Spectral gap of a quantum graph with 14 vertices and 21 wires

The wires are AB, CM, DF, GH, HI, IK, KL of length 1; AC, CD, DL, EF, EI, FG, GJ of length 2; AL, BE, BL, JN of length 3; EK, FJ, HK of length 4. The Hamiltonian is −d²/dx², with ψ continuous and outgoing slopes that add up to zero at each vertex, so λ₁ = 0. Bound the gap λ₂. Does an extra wire raise it or lower it?

Bounds are rounded outwards (lower ones down, upper ones up). Percentages and ratios come from the printed bounds.

Cutting CM or JN disconnects the graph, so rearrangement compares it only with an interval of the same length 45 (Nicaise): λ₂ ≥ π²/2025 ≥ 0.00487.

From above, take ψ linear on each wire, with A = −4, B = −4, C = −4, D = −1, E = −1, F = 1, G = 3, H = 1, I = −1, J = 8, K = −2, L = −3, M = −4, N = 12.

wire | ℓ | ∫ψ′² | ∫ψ | ∫ψ²
AB | 1 | 0 | −4 | 16
AC | 2 | 0 | −8 | 32
AL | 3 | 1/3 | −21/2 | 37
BE | 3 | 3 | −15/2 | 21
BL | 3 | 1/3 | −21/2 | 37
CD | 2 | 9/2 | −5 | 14
CM | 1 | 0 | −4 | 16
DF | 1 | 4 | 0 | 1/3
DL | 2 | 2 | −4 | 26/3
EF | 2 | 2 | 0 | 2/3
EI | 2 | 0 | −2 | 2
EK | 4 | 1/4 | −6 | 28/3
FG | 2 | 2 | 4 | 26/3
FJ | 4 | 49/4 | 18 | 292/3
GH | 1 | 4 | 2 | 13/3
GJ | 2 | 25/2 | 11 | 194/3
HI | 1 | 4 | 0 | 1/3
HK | 4 | 9/4 | −2 | 4
IK | 1 | 1 | −3/2 | 7/3
JN | 3 | 16/3 | 30 | 304
KL | 1 | 1 | −5/2 | 19/3
all | 45 | 243/4 | −5/2 | 686

With its mean removed, λ₂ ≤ (243/4)/(686 − (−5/2)²/45) = 2187/24691 ≤ 0.08858.

On all such functions, ∫ψ′² − 0.084∫ψ² has the diagonal (1.665, 1.471, 1.86, 1.86, 1.275, 1.998, 1.86, 2.082, 2.388, 0.8313, 2.22, 1.915, 0.972, 0.2493) and the off-diagonals −1.014 for ℓ = 1, −0.528 for ℓ = 2, −0.3753 for ℓ = 3 and −0.306 for ℓ = 4. Of its pivots 1.67, 0.853, 1.57, 1.68, 1.10, 1.10, 1.61, 1.44, 1.23, 0.173, −2.74, 4.23, 0.351, 0.011, one is negative, so these functions' gap exceeds 0.084. The rest of a general ψ vanishes at the vertices, adds its energy without a cross term, and costs at least π²/16. By Cauchy–Schwarz, 1/λ₂ ≤ 1/0.084 + 16/π², so λ₂ ≥ 0.07393. Dividing the wires into equal elements, the same two arguments give:

length | nodes | lower | upper | width/upper | time
1 | 38 | 0.08125 | 0.08194 | 0.84% | 3 ms
1/2 | 83 | 0.08134 | 0.08152 | 0.22% | 7 ms
1/4 | 173 | 0.081370 | 0.081413 | 0.053% | 20 ms
1/8 | 353 | 0.081375 | 0.081387 | 0.015% | 90 ms

On a wire of length ℓ, a solution of energy k² is fixed by its end values, which allows an exact count. The number of levels below k² is Σ⌊kℓ/π⌋ plus the number of negative Gaussian pivots of the vertex matrix with diagonal Σ cot kℓ and off-diagonals −1/sin kℓ.

Here every kℓ is below π, so only the pivots count.

k | pivots, A to N | count
0.28526 | 5.84, 2.98, 5.51, 5.90, 3.81, 3.84, 5.63, 5.04, 4.27, 0.509, −12.9, 13.5, 1.21, 8.0×10⁻⁵ | 1
0.28527 | 5.84, 2.98, 5.51, 5.90, 3.80, 3.84, 5.63, 5.04, 4.27, 0.509, −12.9, 13.5, 1.21, −2.5×10⁻⁵ | 2

The count alone gives 0.0813732 ≤ λ₂ ≤ 0.0813790, and its lower bound is 17 times the first one. The elements' best lower bound is sharper, so in all 0.081375 ≤ λ₂ ≤ 0.0813790.

An extra wire adds both a connection and some length. The same count is repeated for four of the 91 pairs of vertices, starting where the trial ψ differs most.

added | ℓ | trial ψ at its vertices | new λ₂ ≥ | new λ₂ ≤ | change of midpoint
AN | 1 | −4, 12 | 0.15692 | 0.15693 | +93%
AN | 3 | −4, 12 | 0.13363 | 0.13364 | +64%
AN | 8 | −4, 12 | 0.069547 | 0.069548 | −15%
HJ | 1 | 1, 8 | 0.098978 | 0.098979 | +22%
HJ | 3 | 1, 8 | 0.085697 | 0.085698 | +5.3%
HJ | 8 | 1, 8 | 0.064962 | 0.064963 | −20%
CI | 1 | −4, −1 | 0.083483 | 0.083484 | +2.6%
CI | 3 | −4, −1 | 0.081813 | 0.081815 | +0.54%
CI | 8 | −4, −1 | 0.075859 | 0.075861 | −6.8%
IK | 1 | −1, −2 | 0.082053 | 0.082054 | +0.83%
IK | 3 | −1, −2 | 0.081260 | 0.081261 | −0.14%
IK | 8 | −1, −2 | 0.078567 | 0.078568 | −3.5%

Among these, the largest rise is 93%, for AN of length 1, and the largest fall is 20%, for HJ of length 8.